Binary alloy on the three-layer fcc(111) film, with V₁, V₁′, V₁″, V₃‴ and ε_A

The infinite three-layer fcc(111) film consists of the integer points (x, y, z) with x − y ≡ z mod 3 and z = 0, 2 (type A) or 1 (type B), with metric R² = x² + xy + y² + 2z². Each site has an occupation n = 0 or 1, and H = Σ V nᵢnⱼ, counting each pair once, with couplings labelled by symmetry class. A solute atom also costs ε_A on type A. A solute atom has n = 1, and a host atom n = 0.

class | R² | example | pairs per site
1 | 3 | (0,0,0) to (1,1,0), A–A | 2
1′ | 3 | (0,0,0) to (1,0,1), A–B | 2
1″ | 3 | (1,0,1) to (0,2,1), B–B | 1
3‴ | 9 | (−2,0,1) to (1,0,1), B–B | 1

Bound the least energy per site E₀ at each concentration θ from 0 to 1/2, for (V₁, V₁′, V₁″, V₃‴, ε_A) = (20, 5, 15, 6, 0) and (3, 1, 2, 1, 2).

With spatial averages θ = ⟨n⟩ and P = ⟨nᵢnⱼ⟩, the energy per site is E = 2V₁P₁ + 2V₁′P₁′ + V₁″P₁″ + V₃‴P₃‴ + (2/3)ε_A θ_A. An inequality that holds in every state of a small cluster can be averaged over all the cluster's symmetry images. That makes it a linear constraint on these moments in any configuration, periodic or not. Below, a, b, c, … are the values on a cluster's sites, in order, and brackets give the classes of their pairs. Coexisting domains of two structures attain the chord between their points (θ, E). Kanamori's method proves a chord to be E₀ by writing E minus the chord as a sum of nonnegative terms. Overall θ = (2θ_A + θ_B)/3.

For (20, 5, 15, 6, 0), E = 40P₁ + 10P₁′ + 15P₁″ + 6P₃‴. A search of periodic cells suggests these structures, with moments (θ_A, θ_B, P₁, P₁′, P₁″, P₃‴):
I: the pure host; (0, 0, 0, 0, 0, 0); θ = 0, E = 0
II: solute atoms only at (0,0,0), (0,2,1), (2,0,2), with periods (2,2,0), (−2,4,0) (12-site cell); (1/4, 1/4, 0, 0, 0, 0); θ = 1/4, E = 0
III: solute atoms only at (0,0,0), (3,0,0), (0,3,0), (3,3,0), (1,0,1), (3,2,1), (−1,4,1), (−1,0,2), (2,0,2), (−1,3,2), (2,3,2), with periods (6,0,0), (0,6,0) (36-site cell); (1/3, 1/4, 0, 1/12, 0, 0); θ = 11/36, E = 5/6
IV: solute atoms only where 3x + 3y + z ≡ 0, 1, 7, 8, 9, 13, 17 mod 18 (18-site cell); (1/3, 1/2, 0, 1/6, 1/6, 1/6); θ = 7/18, E = 31/6
V: solute atoms only where x + y ≡ 0 mod 2 (6-site cell); (1/2, 1/2, 1/6, 1/6, 1/6, 1/6); θ = 1/2, E = 71/6

Chord I–II is exact, as E = 40P₁ + 10P₁′ + 15P₁″ + 6P₃‴ ≥ 0.
On the regular tetrahedron a (2,−1,0), b (0,0,0), c (1,1,0), d (1,0,1) [types AAAB; ab, ac, bc in class 1; ad, bd, cd in 1′], the integer N = a+b+c+d has ⟨N⟩ = 3θ_A + θ_B and ⟨N²⟩ = 3θ_A + θ_B + 6P₁ + 6P₁′, so (N−1)(N−2) ≥ 0 gives L₁ = 1 − 3θ_A − θ_B + 3P₁ + 3P₁′ ≥ 0.
On the centred triangle a (0,−1,1), b (3,−1,1), c (1,0,1), d (0,2,1) [types BBBB; ac, bc, cd in 1″; ab, ad, bd in 3‴], N = a+b+c+d has ⟨N⟩ = 4θ_B and ⟨N²⟩ = 4θ_B + 6P₁″ + 6P₃‴, so (N−1)(N−2) ≥ 0 gives L₂ = 1 − 4θ_B + 3P₁″ + 3P₃‴ ≥ 0.
Chord II–III is exact, as E − (15θ − 15/4) = (10/3)L₁ + (5/12)L₂ + 30P₁ + (55/4)P₁″ + (19/4)P₃‴ ≥ 0.
On (2,−1,0), (0,0,0), (1,1,0) [types AAA; all pairs in class 1], (a+b+c−1)(a+b+c−2) ≥ 0 gives L₃ = 1 − 3θ_A + 3P₁ ≥ 0.
On the rhombus a (0,−1,1), b (1,0,1), c (−1,1,1), d (0,2,1) [types BBBB; ab, ac, bc, bd, cd in 1″; ad in 3‴], N = a+b+c+d has ⟨N⟩ = 4θ_B and ⟨N²⟩ = 4θ_B + 10P₁″ + 2P₃‴, so (N−1)(N−2) ≥ 0 gives L₄ = 1 − 4θ_B + 5P₁″ + P₃‴ ≥ 0.
Chord III–IV is exact, as E − (52θ − 271/18) = (10/3)L₁ + (5/4)L₂ + (74/9)L₃ + (9/4)L₄ + (16/3)P₁ ≥ 0.
On (1,0,1), (2,1,1), (0,2,1) [types BBB; all pairs in class 1″], (a+b+c−1)(a+b+c−2) ≥ 0 gives L₅ = 1 − 3θ_B + 3P₁″ ≥ 0.
Chord IV–V is exact, as E − (60θ − 109/6) = (10/3)L₁ + (23/12)L₂ + 10L₃ + (1/4)L₄ + (8/3)L₅ ≥ 0.

The formation energies E − 71θ are −71/4 (II), −751/36 (III), −202/9 (IV) and −71/3 (V). A linear program at fixed θ also bounds E₀, starting from the range that the one-site moments leave each term alone (Fréchet's inequalities). The table gives its bound at the θ of II, III, IV and V as larger clusters are admitted, and the worst gap there, relative to the 71/12 by which V beats a random arrangement with the same θ, which has E = 71/4.

θ | 1/4 | 11/36 | 7/18 | 1/2 | gap
each term alone (Fréchet) | 0 | 0 | 0 | 0 | 200%
plus L on ≤ 3 sites | 0 | 0 | 5/2 | 55/6 | 45%
plus L on ≤ 4 sites | 0 | 5/6 | 31/6 | 71/6 | 0

For (3, 1, 2, 1, 2), E = (4/3)θ_A + 6P₁ + 2P₁′ + 2P₁″ + P₃‴. The candidates are:
I: θ = 0, E = 0
VI: solute atoms only at (1,0,1), with periods (2,2,0), (−2,4,0) (12-site cell); (0, 1/4, 0, 0, 0, 0); θ = 1/12, E = 0
II: θ = 1/4, E = 1/3
III: θ = 11/36, E = 11/18
IV: θ = 7/18, E = 23/18
V: θ = 1/2, E = 5/2

Chord I–VI is exact, as E = (4/3)θ_A + 6P₁ + 2P₁′ + 2P₁″ + P₃‴ ≥ 0.
Chord VI–II is exact, as E − (2θ − 1/6) = (1/6)L₂ + 6P₁ + 2P₁′ + (3/2)P₁″ + (1/2)P₃‴ ≥ 0.
Chord II–III is exact, as E − (5θ − 11/12) = (2/3)L₁ + (1/4)L₂ + 4P₁ + (5/4)P₁″ + (1/4)P₃‴ ≥ 0.
Chord III–IV is exact, as E − (8θ − 11/6) = (2/3)L₁ + (1/4)L₂ + (2/3)L₃ + (1/4)L₄ + 2P₁ ≥ 0.
On (1,−3,1), (−2,0,1), (1,0,1) [types BBB; all pairs in class 3‴], (a+b+c−1)(a+b+c−2) ≥ 0 gives L₆ = 1 − 3θ_B + 3P₃‴ ≥ 0.
Chord IV–V is exact, as E − (11θ − 3) = (2/3)L₁ + (4/3)L₃ + (2/3)L₅ + (1/3)L₆ ≥ 0.
The formation energies E − (37/3)θ are −37/36 (VI), −11/4 (II), −341/108 (III), −95/27 (IV) and −11/3 (V). At θ = 1/2 the linear program's bound, with Fréchet's inequalities always kept, drops from 5/2 to 13/6 without L₁, 11/6 without L₃, 101/42 without L₅ and 73/30 without L₆. No other single L matters there.

The searches whose results were kept took 0.02 s, with candidate clusters and inequalities already listed.